Exactly solvable pieces for the SU(4) Heisenberg model on a modulated face-centred cubic lattice, J = (1, 1, 1/2, 1/4)

SU(4) spins, each with four colours, sit on an infinite face-centred cubic lattice with a periodic pattern of couplings. Its 3D cell has two sites (A, B), and B(0,1,0) is B shifted by (0,1,0) cells. Each cell's twelve bonds form four symmetry classes:
class 1, J₁ = 1: A–B, A–B(0,1,0), A–B(−1,1,0) (making sheets)
class 2, J₂ = 1: B–B(1,0,0), B–B(0,1,0), B–B(1,−1,0) (making sheets)
class 3, J₃ = 1/2: A–B(0,0,1), A–B(1,0,1), A–B(0,1,1) (making sheets)
class 4, J₄ = 1/4: A–A(1,0,0), A–A(0,1,0), A–A(1,−1,0) (making sheets)
H = Σ J Pᵢⱼ counts each bond once, and Pᵢⱼ swaps two sites' colours. Bound the ground-state energy per site, e.

Decimal bounds are rounded outwards (lower ones down, upper ones up). Gaps and percentages come from the printed numbers.

Let pₖ be the mean of ⟨P⟩ over class k. The classes have 3/2, 3/2, 3/2 and 3/2 bonds per site, so e = (3/2)p₁ + (3/2)p₂ + (3/4)p₃ + (3/8)p₄. An operator inequality on a small piece, averaged over its symmetry copies, constrains p₁, p₂, p₃ and p₄ in any state. Minimizing e under such constraints gives a lower bound. A piece's sites are numbered as listed. The sum C of all swaps within a set equals Σ (column − row) over the boxes of its Young diagram, which has at most four rows, and subsets' diagrams combine by the Littlewood–Richardson rule. Diagrams are given by row lengths, in the order of the C terms.

Single bonds allow −1 ≤ p₁, p₂, p₃, p₄ ≤ 1, so e ≥ −33/8, with the optimum p = (−1, −1, −1, −1).

Stars.
(a) On the six-arm star {A, B, B(0,1,0), B(0,0,1), B(−1,1,0), B(1,0,1), B(0,1,1)}, P₁₂+P₁₃+P₁₄+P₁₅+P₁₆+P₁₇ = C(1…7) − C(2…7) has minimum −3, at [2³,1] [2³] (C = −6, −3), [3,2,1,1] [3,2,1] (C = −3, 0) and [4,1³] [4,1,1] (C = 0, 3), and next −2. Its bonds 1–2, 1–3, 1–5 (class 1) and 1–4, 1–6, 1–7 (class 3) give 3p₁ + 3p₃ ≥ −3, which the last optimum's −6 violates.
(b) On the nine-arm star {B, A, A(0,−1,0), B(1,0,0), B(−1,0,0), B(0,1,0), B(0,−1,0), A(1,−1,0), B(1,−1,0), B(−1,1,0)}, P₁₂+P₁₃+P₁₄+P₁₅+P₁₆+P₁₇+P₁₈+P₁₉+P₁,₁₀ = C(1…10) − C(2…10) has minimum −3, at [3³,1] [3³] (C = −3, 0), [4,3,2,1] [4,3,2] (C = 0, 3), [4,4,1,1] [4,4,1] (C = 3, 6) and others, and next −2. Its bonds 1–2, 1–3, 1–8 (class 1) and 1–4, 1–5, 1–6, 1–7, 1–9, 1–10 (class 2) give 3p₁ + 6p₂ ≥ −3, which the last optimum's −9 violates.
(c) On the twelve-arm star {A, B, A(1,0,0), A(−1,0,0), A(0,1,0), A(0,−1,0), B(0,1,0), B(0,0,1), A(1,−1,0), A(−1,1,0), B(−1,1,0), B(1,0,1), B(0,1,1)}, P₁₂+P₁₃+P₁₄+P₁₅+P₁₆+P₁₇+P₁₈+P₁₉+P₁,₁₀+P₁,₁₁+P₁,₁₂+P₁,₁₃ = C(1…13) − C(2…13) has minimum −3, at [4³,1] [4³] (C = 3, 6), [5,4,3,1] [5,4,3] (C = 6, 9), [5,5,2,1] [5,5,2] (C = 9, 12) and others, and next −2. Its three class-1, three class-3 and six class-4 bonds give 3p₁ + 3p₃ + 6p₄ ≥ −3, which the last optimum's −12 violates.
By (a), (b) and (c), e = (3/16)(3p₁ + 3p₃) + (1/4)(3p₁ + 6p₂) + (1/16)(3p₁ + 3p₃ + 6p₄) ≥ −9/16 − 3/4 − 3/16 = −3/2, now at p = (−1, 0, 0, 0).

Simplices gain nothing, as p = (−1, 0, 0, 0) still satisfies all 10 inequalities kept for these pieces, which aren't listed here.

Complete multipartite pieces gain nothing, as p = (−1, 0, 0, 0) still satisfies all 25 inequalities kept for these pieces, which aren't listed here.

Pieces with weighted inner bonds.
(d) On the tetrahedron {A, B, B(0,1,0), B(−1,1,0)}, 3(P₁₂+P₁₃+P₁₄) − (P₂₃+P₂₄+P₃₄) = 3C(1…4) − 4C(2…4) has minimum −6, at [1⁴] [1³] (C = −6, −3), [2,1,1] [2,1] (C = −2, 0) and [3,1] [3] (C = 2, 3), and next 0. Its bonds 1–2, 1–3, 1–4 (class 1) and 2–3, 2–4, 3–4 (class 2), counted with their weights, give 9p₁ − 3p₂ ≥ −6, which the last optimum's −9 violates.
The new optimum also rests on a piece of an earlier kind.
(e) The twelve-arm star {B, A, A(0,−1,0), A(0,0,−1), B(1,0,0), B(−1,0,0), B(0,1,0), B(0,−1,0), A(1,−1,0), A(−1,0,−1), A(0,−1,−1), B(1,−1,0), B(−1,1,0)} has the levels of (c). Its three class-1, six class-2 and three class-3 bonds give 3p₁ + 6p₂ + 3p₃ ≥ −3, which the last optimum's −3 just meets.
By (b), (c), (e) and (d), e = (5/56)(3p₁ + 6p₂) + (1/16)(3p₁ + 3p₃ + 6p₄) + (3/16)(3p₁ + 6p₂ + 3p₃) + (3/56)(9p₁ − 3p₂) ≥ −15/56 − 3/16 − 9/16 − 9/28 = −75/56, now at p = (−5/7, −1/7, 0, −1/7).

Trial states give upper bounds.
A group of n sites, antisymmetrized in n colours, has P = −1 inside. Between groups of n and m sites with s colours in common, ⟨P⟩ = s/(nm).
Colour {A, A(1,0,0), B(0,1,0)} with 1,2,3, {B, B(1,0,0), A(1,−1,0)} with 1,3,4, {A(0,0,2), B(0,1,2), B(−1,1,2)} with 1,2,4 and {B(0,0,2), A(0,−1,2), A(1,−1,2)} with 2,3,4, and repeat by (2,0,1), (1,0,−1) and (1,−2,0). Then p₁ = (8 × (−1) + 10 × 2/9)/18 = −26/81, p₂ = (2 × (−1) + 16 × 2/9)/18 = 7/81, p₃ = 2/9 and p₄ = (2 × (−1) + 16 × 2/9)/18 = 7/81, so e ≤ −11/72 < −0.1527.
Colour {A, A(1,0,0), A(0,1,0), B(0,1,0)} with 1,2,3,4 and {B, B(1,0,0), A(1,−1,0), B(1,−1,0)} with 1,2,3,4, and repeat by (2,−1,0), (1,0,1) and (0,2,0). Then p₁ = (6 × (−1) + 6 × 1/4)/12 = −3/8, p₂ = (3 × (−1) + 9 × 1/4)/12 = −1/16, p₃ = 1/4 and p₄ = (3 × (−1) + 9 × 1/4)/12 = −1/16, so e ≤ −63/128 < −0.4921.
Random colours have e = 33/32, and the second state gains 195/128 on that.

Each row keeps the pieces above it, except in the last column. Gaps run from the exact fractions above to the −63/128 of the second state, relative to that gain.
pieces added | inequalities kept for these pieces (the strongest for each left side) | e ≥ | gap | e ≥ from these and single bonds
single bonds | 8 | −4.1250 | 238% | −4.1250
stars | 37 | −1.5000 | 66% | −1.5000
simplices | 10 | −1.5000 | 66% | −4.1250
complete multipartite pieces | 25 | −1.5000 | 66% | −2.2500
pieces with weighted inner bonds | 457 | −1.3393 | 56% | −2.4205
The last column also rests on:
  4p₁ + 2p₂ + 2p₄ ≥ −4, from equal weights on the complete bipartite graph of 2 + 4 sites {A, B, A(0,−1,0), B(0,1,0), A(1,−1,0), B(−1,1,0)}
  2p₁ + 4p₂ + 2p₃ ≥ −4, from equal weights on the complete bipartite graph of 2 + 4 sites {B, B(1,0,0), A(0,0,−1), B(0,1,0), A(1,−1,0), B(1,−1,0)}
  7p₂ + 4p₃ ≥ −7, from weights 2 (1–3, 1–4, 1–5, 2–3, 2–4, 2–5) and −1 (1–2) on the 5-site piece {B, B(1,0,0), A(0,0,−1), B(0,1,0), B(1,−1,0)}
  4p₁ + 7p₂ ≥ −7, from weights 2 (1–3, 1–4, 1–5, 2–3, 2–4, 2–5) and −1 (1–2) on the 5-site piece {B, B(1,0,0), B(0,1,0), A(1,−1,0), B(1,−1,0)}
  4p₁ + 3p₂ + 4p₃ ≥ −7, from weights 2 (1–3, 1–4, 1–5, 2–3, 2–4, 2–5) and −1 (1–2) on the 5-site piece {B, B(1,0,0), A(0,0,−1), B(0,1,0), A(1,−1,0)}
  10p₁ + 5p₂ + 5p₄ ≥ −10, from weights 3 (3–5, 3–6, 4–5, 4–6) and 1 (1–3, 1–4, 1–5, 1–6, 2–3, 2–4, 2–5, 2–6) on the octahedron {A, B(1,0,0), B, A(1,0,0), B(0,1,0), A(1,−1,0)}
  for complete multipartite pieces, e = (3/16)p₁ + (3/16)p₃ + (3/16)(4p₁ + 2p₂ + 2p₄) + (9/32)(2p₁ + 4p₂ + 2p₃) ≥ −3/16 − 3/16 − 3/4 − 9/8 = −9/4
  for pieces with weighted inner bonds, e = (9/176)(7p₂ + 4p₃) + (9/176)(4p₁ + 7p₂) + (3/22)(4p₁ + 3p₂ + 4p₃) + (3/40)(10p₁ + 5p₂ + 5p₄) ≥ −63/176 − 63/176 − 21/22 − 3/4 = −213/88
Of the inequalities kept in all rows together, 518 aren't printed above, as no bound in the table needs them.

So −1.3393 ≤ e ≤ −0.4921. The second state leaves slack 3/2 in (b), 9/4 in (c), 9/4 in (e) and 45/16 in (d). Multiplied by 5/56, 1/16, 3/16 and 3/56, that is 15.8%, 16.6%, 49.8% and 17.8% of the gap of 759/896. With e ≤ −63/128, single bonds and the lettered inequalities force −0.715 ≤ p₁ ≤ 0.792; −0.896 ≤ p₂ ≤ 0.434; p₄ ≥ −0.896.

With unweighted pieces alone, the bound depends on the number of colours as follows:
colours | inequalities that decide | e ≥
2 | 2p₁ + p₂ ≥ 0 (triangle); 3p₂ ≥ 0 (triangle); 2p₃ + p₄ ≥ 0 (triangle) | 0
3 | 3p₁ + 3p₃ ≥ −2 (six-arm star); 3p₁ + 3p₃ + 6p₄ ≥ −2 (twelve-arm star); 3p₁ + 6p₂ + 3p₃ ≥ −2 (twelve-arm star); 5p₁ + 2p₂ + 2p₄ ≥ −3 (complete multipartite graph of 1 + 1 + 4 sites) | −19/20
4 | 3p₁ + 3p₃ ≥ −3 (six-arm star); 3p₁ + 6p₂ ≥ −3 (nine-arm star); 3p₁ + 3p₃ + 6p₄ ≥ −3 (twelve-arm star) | −3/2
5 | p₁ ≥ −1 (bond); 3p₁ + 6p₂ ≥ −4 (nine-arm star); 3p₁ + 3p₃ + 6p₄ ≥ −4 (twelve-arm star); 3p₁ + 6p₂ + 3p₃ ≥ −4 (twelve-arm star) | −29/16
6 | p₁ ≥ −1 (bond); 3p₁ + 6p₂ ≥ −5 (nine-arm star); 3p₁ + 3p₃ + 6p₄ ≥ −5 (twelve-arm star); 3p₁ + 6p₂ + 3p₃ ≥ −5 (twelve-arm star) | −17/8
8 | p₁ ≥ −1 (bond); 3p₁ + 6p₂ ≥ −7 (nine-arm star); 3p₁ + 3p₃ + 6p₄ ≥ −7 (twelve-arm star); 3p₁ + 6p₂ + 3p₃ ≥ −7 (twelve-arm star) | −11/4